Building Bazley's bound for ¹Σ⁺, ³Σ⁺ and ³Π in He₃⁴⁺ (line with spacings R and 5R/4, R = 1.25 bohr)

Two electrons move in the continuum around fixed nuclei: He(1), He(2) and He(3) lie on a line in that order, with spacings R and 5R/4, where R = 1.25. In atomic units Ĥ = h₁ + h₂ + 1/r₁₂, with h = −∇²/2 − 2/r_He(1) − 2/r_He(2) − 2/r_He(3). Energies omit the nuclear repulsion, 4/1.25 + 4/1.5625 + 4/2.8125 ≈ 7.182. The point group is C∞v, of whose rotations about the z axis only multiples of 45° are used to sort the states. In each of the sectors ¹Σ⁺ (totally symmetric), ³Σ⁺ and ³Π (transforming like x), the levels are E₀ ≤ E₁ ≤ …, with each multiplet counted once. Which configurations carry the lower bound on E₀?

Bounds are rounded outwards (lower ones down, upper ones up). Gaps and percentages come from the printed numbers.

The states of h below −1.33 are counted by the eigenvalues above 1 of its Birman–Schwinger kernel. Expanding that in 1518 Sturmians, with a bound on the rest, shows that eigenvalue number 16 is at most 0.956, so there are only 15: 7×σ + 3×π + δ. Gaussian orbitals |i⟩ approximate those, and 3×π + 4×σ + δ more, marked °, allow for correlation. Bounds on their residuals prove h ≥ Σ eᵢ|i⟩⟨i| − 1.33(1 − P), where P projects on all 27. These are the main ones used below, with their radius about the centre of charge, their mean inverse distance from each kind of centre (which shows where they sit) and their e:

orbital | √⟨r²⟩ | ⟨1/r_He(1)⟩ | ⟨1/r_He(2)⟩ | ⟨1/r_He(3)⟩ | e
1σ | 0.967 | 1.12 | 1.80 | 0.63 | −5.032
2σ | 1.49 | 1.05 | 0.79 | 1.38 | −4.087
3σ | 1.52 | 1.18 | 1.18 | 1.13 | −3.466
1π | 1.61 | 0.62 | 0.80 | 0.53 | −2.550
4σ | 2.2 | 0.54 | 0.65 | 0.50 | −2.047
2π | 2.2 | 0.55 | 0.55 | 0.58 | −1.884
5σ | 2.7 | 0.49 | 0.53 | 0.56 | −1.740
3π | 3.1 | 0.39 | 0.47 | 0.36 | −1.393
8σ° | 2.2 | 0.92 | 0.97 | 0.79 | −0.933
9σ° | 2.4 | 0.61 | 0.82 | 0.69 | −0.754
6π° | 2.4 | 0.57 | 1.05 | 0.48 | −0.491

Without repulsion a configuration has its bare energy, the sum of its e. A state with an electron outside P is only known to lie above −5.032 − 1.33 = −6.362, a ceiling on every bound from these orbitals. Bazley's projection restores part of the repulsion: by Cauchy–Schwarz, 1/r₁₂ is at least the operator that is (Q r₁₂ Q)⁻¹ on a set Q of configurations and 0 elsewhere, so that replacement lowers every level. A bound is set either by an eigenvalue of the matrix inside Q or by something left outside. Q starts from the lowest configuration. Each later step adds the lowest one outside if that holds the bound down, and otherwise the one that gains most at that step. The first few give a certificate: with their bare energies D on a diagonal and a rounded matrix M ≥ Q r₁₂ Q, completing squares in D + M⁻¹ − x leaves as many negative ones as there are eigenvalues below x. That is done with the exact M⁻¹ and shown rounded, without terms under 0.0005, and rounding M and x can leave it a little below the table's row for the same configurations. The conclusions use each table's last row, and not these short certificates.

¹Σ⁺ has 11·12/2 (σ⊗σ) + 6·7/2 (π⊗π) + 2·3/2 (δ⊗δ) = 90 configurations. From above, 256 correlated Gaussians give −9.0367, which leaves 1.0273 to recover from bare (1σ)².

added to Q | its bare energy | bound set by | E₀ ≥ | recovered
(1σ)² | −5.032 − 5.032 = −10.064 | Q's matrix | −9.202 | 83.9%
1σ 3σ | −5.032 − 3.466 = −8.498 | Q's matrix | −9.176 | 86.4%
1σ 4σ | −5.032 − 2.047 = −7.079 | Q's matrix | −9.163 | 87.7%
(2σ)² | −4.087 − 4.087 = −8.174 | Q's matrix | −9.151 | 88.9%
1σ 8σ° | −5.032 − 0.933 = −5.965 | Q's matrix | −9.140 | 89.9%
(3σ)² | −3.466 − 3.466 = −6.932 | Q's matrix | −9.130 | 90.9%
(1π)² | −2.550 − 2.550 = −5.100 | Q's matrix | −9.126 | 91.3%
all 90 |  | Q's matrix | −9.082 | 95.6%

For the first three, with x = −9.165:

rows of M | rows of M⁻¹, to four decimals | diagonal of D + M⁻¹ − x
1.160  −0.316  −0.207 | 0.9307  0.1936  0.0890 | 0.0317
−0.316  1.523  −0.009 | 0.1936  0.6969  0.0212 | 1.3639
−0.207  −0.009  2.184 | 0.0890  0.0212  0.4664 | 2.5524

The quadratic form is about 2.552(v₃ + 0.035v₁ + 0.008v₂)² + 1.364(v₂ + 0.141v₁)² + 0.0013v₁². Outside Q nothing is below 1σ 2σ at −9.119, so E₀ ≥ −9.165, against the table's −9.163.

³Σ⁺ has 11·10/2 (σ⊗σ) + 6·5/2 (π⊗π) + 2·1/2 (δ⊗δ) = 71 configurations. From above, 256 correlated Gaussians give −8.5516, which leaves 0.5674 to recover from bare 1σ 2σ.

added to Q | its bare energy | bound set by | E₀ ≥ | recovered
1σ 2σ | −5.032 − 4.087 = −9.119 | Q's matrix | −8.605 | 90.6%
2σ 3σ | −4.087 − 3.466 = −7.553 | Q's matrix | −8.581 | 94.8%
1σ 5σ | −5.032 − 1.740 = −6.772 | Q's matrix | −8.576 | 95.7%
1σ 9σ° | −5.032 − 0.754 = −5.786 | Q's matrix | −8.573 | 96.2%
3σ 5σ | −3.466 − 1.740 = −5.206 | Q's matrix | −8.570 | 96.8%
3σ 9σ° | −3.466 − 0.754 = −4.220 | Q's matrix | −8.567 | 97.3%
1π 2π | −2.550 − 1.884 = −4.434 | Q's matrix | −8.567 | 97.3%
all 71 |  | Q's matrix | −8.558 | 98.9%

For the first three, with x = −8.577:

rows of M | rows of M⁻¹, to four decimals | diagonal of D + M⁻¹ − x
1.943  −0.542  −0.250 | 0.5539  0.1191  0.0463 | 0.0119
−0.542  2.476  0.115 | 0.1191  0.4303  −0.0073 | 1.4543
−0.250  0.115  2.692 | 0.0463  −0.0073  0.3761 | 2.1811

The quadratic form is about 2.181(v₃ + 0.021v₁ − 0.003v₂)² + 1.454(v₂ + 0.082v₁)² + 0.0011v₁². Outside Q nothing is below 1σ 3σ at −8.498, so E₀ ≥ −8.577, against the table's −8.576.

³Π has 11·6 (σ⊗π) + 6·2 (π⊗δ) = 78 configurations. From above, 256 correlated Gaussians give −6.9693, which leaves 0.6127 to recover from bare 1σ 1π.

added to Q | its bare energy | bound set by | E₀ ≥ | recovered
1σ 1π | −5.032 − 2.550 = −7.582 | Q's matrix | −7.031 | 89.9%
1σ 3π | −5.032 − 1.393 = −6.425 | Q's matrix | −7.020 | 91.7%
1σ 6π° | −5.032 − 0.491 = −5.523 | Q's matrix | −7.013 | 92.9%
1π 4σ | −2.550 − 2.047 = −4.597 | Q's matrix | −7.007 | 93.8%
2σ 2π | −4.087 − 1.884 = −5.971 | Q's matrix | −7.002 | 94.7%
3σ 1π | −3.466 − 2.550 = −6.016 | Q's matrix | −6.999 | 95.2%
1π 8σ° | −2.550 − 0.933 = −3.483 | Q's matrix | −6.997 | 95.5%
all 78 |  | Q's matrix | −6.979 | 98.4%

For the first three, with x = −7.013:

rows of M | rows of M⁻¹, to four decimals | diagonal of D + M⁻¹ − x
1.813  −0.403  −0.183 | 0.5828  0.1005  0.0881 | 0.0138
−0.403  3.055  −0.818 | 0.1005  0.3819  0.1544 | 0.9699
−0.183  −0.818  2.143 | 0.0881  0.1544  0.5331 | 2.0231

The quadratic form is about 2.023(v₃ + 0.044v₁ + 0.076v₂)² + 0.958(v₂ + 0.098v₁)² + 0.0008v₁². Outside Q nothing is below 1σ 2π at −6.916, so E₀ ≥ −7.013.

Taking out of the full Q every configuration with an orbital of one symmetry lowers the bounds by:

orbitals | ¹Σ⁺ | ³Σ⁺ | ³Π
σ | 0.982 (to bare (1σ)²) | 0.561 (to bare 1σ 2σ) | 0.603 (to bare 1σ 1π)
π | 0.021 | 0.003 | 0.603 (to bare 1σ 1π)
δ | 0.001 | under 0.001 | 0.006

The full bounds took 16 s. In the vector that attains each (uncertified), the slack comes from the projected repulsion and from replacing h by e. Those two parts reach from the unrounded bound up to that vector's own true energy, and so need not add up to the gap to the Gaussians' upper bound. That gap is also given relative to the ionization energy (the ion's ground energy, from a separate trial function, less this level's upper bound: −5.031 + 9.036 = 4.005 for ¹Σ⁺, −5.031 + 8.551 = 3.520 for ³Σ⁺, −5.031 + 6.969 = 1.938 for ³Π).

sector | leading weights | true − projected repulsion | ⟨h₁ + h₂⟩ − bare | gap
¹Σ⁺ | (1σ)² 0.947, 1σ 3σ 0.026, (2σ)² 0.010 | 0.9407 − 0.8888 = 0.0519 | 0.0031 | 0.0453 (1.1%)
³Σ⁺ | 1σ 2σ 0.981, 2σ 3σ 0.0092, 1σ 3σ 0.0077 | 0.5417 − 0.5370 = 0.0047 | 0.0022 | 0.0064 (0.18%)
³Π | 1σ 1π 0.977, 1σ 3π 0.011, 1σ 2π 0.0038 | 0.5816 − 0.5738 = 0.0078 | 0.0030 | 0.0097 (0.50%)